Contact forces on a line: energy bounds for AAB, AAC and AABC with masses 3 : 2 : 1

Particles on a continuous line, at zero total momentum, have H = Σpᵢ²/2mᵢ − Σgᵢⱼ δ(xᵢ − xⱼ), with ħ = 1, masses m_A = 3, m_B = 2 and m_C = 1, and couplings g_AA = 3, g_AB = 1, g_AC = 1 and g_BC = 3. Like particles are bosons. Bound the bottom E of the spectrum of AAB, AAC and AABC, and test its stability.

Bounds given as decimals are rounded outwards (lower ones down, upper ones up), and decimal values of ε down. Percentages come from the printed numbers.

Pairs. If the kinetic energy is shared out as Σaᵢⱼpᵢⱼ², with pᵢⱼ conjugate to xᵢ − xⱼ, each attractive pair contributes at least −g²/4a. With μ the reduced mass, the naive a = 1/[2μ(N − 1)], for N particles, drops the pairs' overall motion, and Hall and Post's a = (mᵢ + mⱼ)/(2μΣm) does not. Their optimized version also mixes spectators' momenta into each pᵢⱼ (particles are numbered alphabetically). Percentages are gaps to the best upper bound, relative to its size.
For AAB, the attractive pairs AA and AB get a = (1/6, 5/24) and E ≥ −27/2 + 2 × (−6/5) = −159/10 (75%), or a = (1/4, 25/96) and E ≥ −9 + 2 × (−24/25) = −273/25 (21%). With p₁₂ = (p₁ − p₂)/2 and p₁₃ = (p₁ − p₃)/2 + (1/3)p₂, the shares can be a = (0.32231, 0.19834), rounded down, and E ≥ −9.502 (4.9%).
For AAC, the attractive pairs AA and AC get a = (1/6, 1/3) and E ≥ −27/2 + 2 × (−3/4) = −15 (83%), or a = (2/7, 8/21) and E ≥ −63/8 + 2 × (−21/32) = −147/16 (12%). With p₁₂ = (p₁ − p₂)/2 and p₁₃ = (p₁ − p₃)/2 + (7/16)p₂, the shares can be a = (0.3309, 0.3107), rounded down, and E ≥ −8.409 (2.5%).
For AABC, the attractive pairs AA, AB, AC and BC get a = (1/9, 5/36, 2/9, 1/4) and E ≥ −81/4 + 2 × (−9/5) + 2 × (−9/8) − 9 = −351/10 (124%), or a = (2/9, 25/108, 8/27, 1/4) and E ≥ −81/8 + 2 × (−27/25) + 2 × (−27/32) − 9 ≥ −22.98 (47%). With p₁₂ = (p₁ − p₂)/2, p₁₃ = (p₁ − p₃)/2 + (3/11)p₂ − (1/44)p₄, p₁₄ = (p₁ − p₄)/2 + (21/62)p₂ + (4/31)p₃ and p₃₄ = (p₃ − p₄)/2 + (3/20)(p₁ + p₂), the shares can be a = (0.3083, 0.1507, 0.1806, 0.5383), rounded down, and E ≥ −17.57 (12%).

Orderings. Cut space into the orderings of the particles, and split each contact's g into shares y and y′ for the two orderings that meet there. In one ordering, give the particles numbers u that step up by y from left to right. Completing the squares |∂ᵢΨ + 2mᵢuᵢΨ|², with Σmu shifted to 0, absorbs those shares and leaves the energy ε = −2[Σmu² − (Σmu)²/Σm], so E ≥ min ε. One choice is y = g/2. Another is Barta's, 2mᵢuᵢ = −∂ᵢ ln ψ for ψ = exp(−Σκᵢⱼ|xᵢ − xⱼ|) with κ = μg, and then ε is ψ's local energy. Mirror images are counted together.
For AAB, κ = 9/2 (AA) and 6/5 (AB).
ordering | ε for y = g/2 | 2mu from ψ | its ε
AAB | −183/16 | −57/10, 33/10, 12/5 | −8.670
ABA | −3 | −57/10, 0, 57/10 | −10.830
Halving is limited by AAB, where u = (0, 3/2, 2) and E ≥ −2[59/4 − (17/2)²/8] = −183/16 (26%). Barta's choice is limited by ABA, and gives E ≥ −10.830 (20%).
For AAC, κ = 9/2 (AA) and 3/4 (AC).
ordering | ε for y = g/2 | 2mu from ψ | its ε
AAC | −66/7 | −21/4, 15/4, 3/2 | −129/16
ACA | −3 | −21/4, 0, 21/4 | −147/16
Halving is limited by AAC, where u = (0, 3/2, 2) and E ≥ −2[43/4 − (13/2)²/7] = −66/7 (15%). Barta's choice is limited by ACA, and gives E ≥ −147/16 (12%).
For AABC, κ = 9/2 (AA), 6/5 (AB), 3/4 (AC) and 2 (BC).
ordering | ε for y = g/2 | 2mu from ψ | its ε
AABC | −22 | −129/20, 51/20, 2/5, 7/2 | −14.19
AACB | −30 | −129/20, 51/20, −1/2, 22/5 | −12.99
ABAC | −43/9 | −129/20, −2, 99/20, 7/2 | −18.15
ABCA | −22 | −129/20, −2, 2, 129/20 | −16.87
ACAB | −55/9 | −129/20, −2, 81/20, 22/5 | −16.51
BAAC | −142/9 | −22/5, −81/20, 99/20, 7/2 | −17.79
Halving is limited by AACB, where u = (0, 3/2, 2, 7/2) and E ≥ −2[141/4 − (27/2)²/9] = −30 (91%). Barta's choice is limited by ABAC, and gives E ≥ −18.15 (16%).

Best shares. Maximizing min ε, with y + y′ ≥ g at each contact, is a convex problem, whose solution is rounded here. The last column compares its multipliers with the orderings' probabilities in the best one-term trial state, each rounded so that they add up to 1. For AAB:
ordering | y | ε | probability
AAB | 1.5, 0.13 | −9.074 | 0.798 / 0.814
ABA | 0.87, 0.87 | −9.083 | 0.202 / 0.186
So E ≥ −9.083, and with six decimals in y, E ≥ −9.076 (0.15%, 0.05 s).
For AAC:
ordering | y | ε | probability
AAC | 1.5, 0.173 | −8.211 | 0.863 / 0.867
ACA | 0.827, 0.827 | −8.208 | 0.137 / 0.133
So E ≥ −8.211, and with six decimals in y, E ≥ −8.2100 (0.038%, 0.01 s).
For AABC:
ordering | y | ε | probability
AABC | 1.5, −0.11, 1.607 | −15.73 | 0.249 / 0.271
AACB | 1.5, −0.416, 1.393 | −15.72 | 0.177 / 0.200
ABAC | 0.655, 1.11, 0.93 | −15.72 | 0.152 / 0.143
ABCA | 0.489, 1.5, 0.07 | −15.73 | 0.081 / 0.074
ACAB | 0.286, 1.416, 0.511 | −15.72 | 0.109 / 0.106
BAAC | 0.345, 1.5, 0.714 | −15.72 | 0.232 / 0.206
So E ≥ −15.73, and with six decimals in y, E ≥ −15.718 (0.33%, 0.03 s).

Upper bounds. The state exp(−Σ c × gap between neighbours) is continuous if each rate c depends only on the two groups that the gap separates, and an ordering then has weight Π1/c, as does its mirror image.
For AAB, ψ has c = 57/10 (A|AB) and 12/5 (B|AA), and the weighted mean of its unrounded ε gives E ≤ −9.045. Rates (5.7, 2.6) give −9.057, and a sum of six such terms gives −9.062 (0.2 s).
For AAC, ψ has c = 21/4 (A|AC) and 3/2 (C|AA), and the weighted mean of its ε gives E ≤ −525/64. Rates (5.2, 1.6) give −8.2044, and a sum of six such terms gives −8.2069 (0.2 s).
For AABC, ψ has c = 129/20 (A|ABC), 22/5 (B|AAC), 7/2 (C|AAB), 39/10 (AA|BC) and 169/20 (AB|AC), and the weighted mean of its unrounded ε gives E ≤ −15.54. Rates (6.6, 4.6, 3.4, 4.4, 8.3) give −15.622, and a sum of six such terms gives −15.667 (3.3 s).

Result. The same method bounds the fragments, whose energies are the break-up thresholds. For AAB, −9.076 ≤ E ≤ −9.062. The thresholds obey E(AA) ≥ −27/4 and E(AB) ≥ −3/5, so AAB is stable by at least 2.3. For AAC, −8.2100 ≤ E ≤ −8.2069. The thresholds obey E(AA) ≥ −27/4 and E(AC) ≥ −3/8, so AAC is stable by at least 1.4. For AABC, −15.718 ≤ E ≤ −15.667. The thresholds obey E(BC) + E(AA) ≥ −9.750, E(AAB) ≥ −9.076, E(AAC) ≥ −8.210 and E(ABC) ≥ −4.882, and the rest are no lower than the last, so AABC is stable by at least 5.9.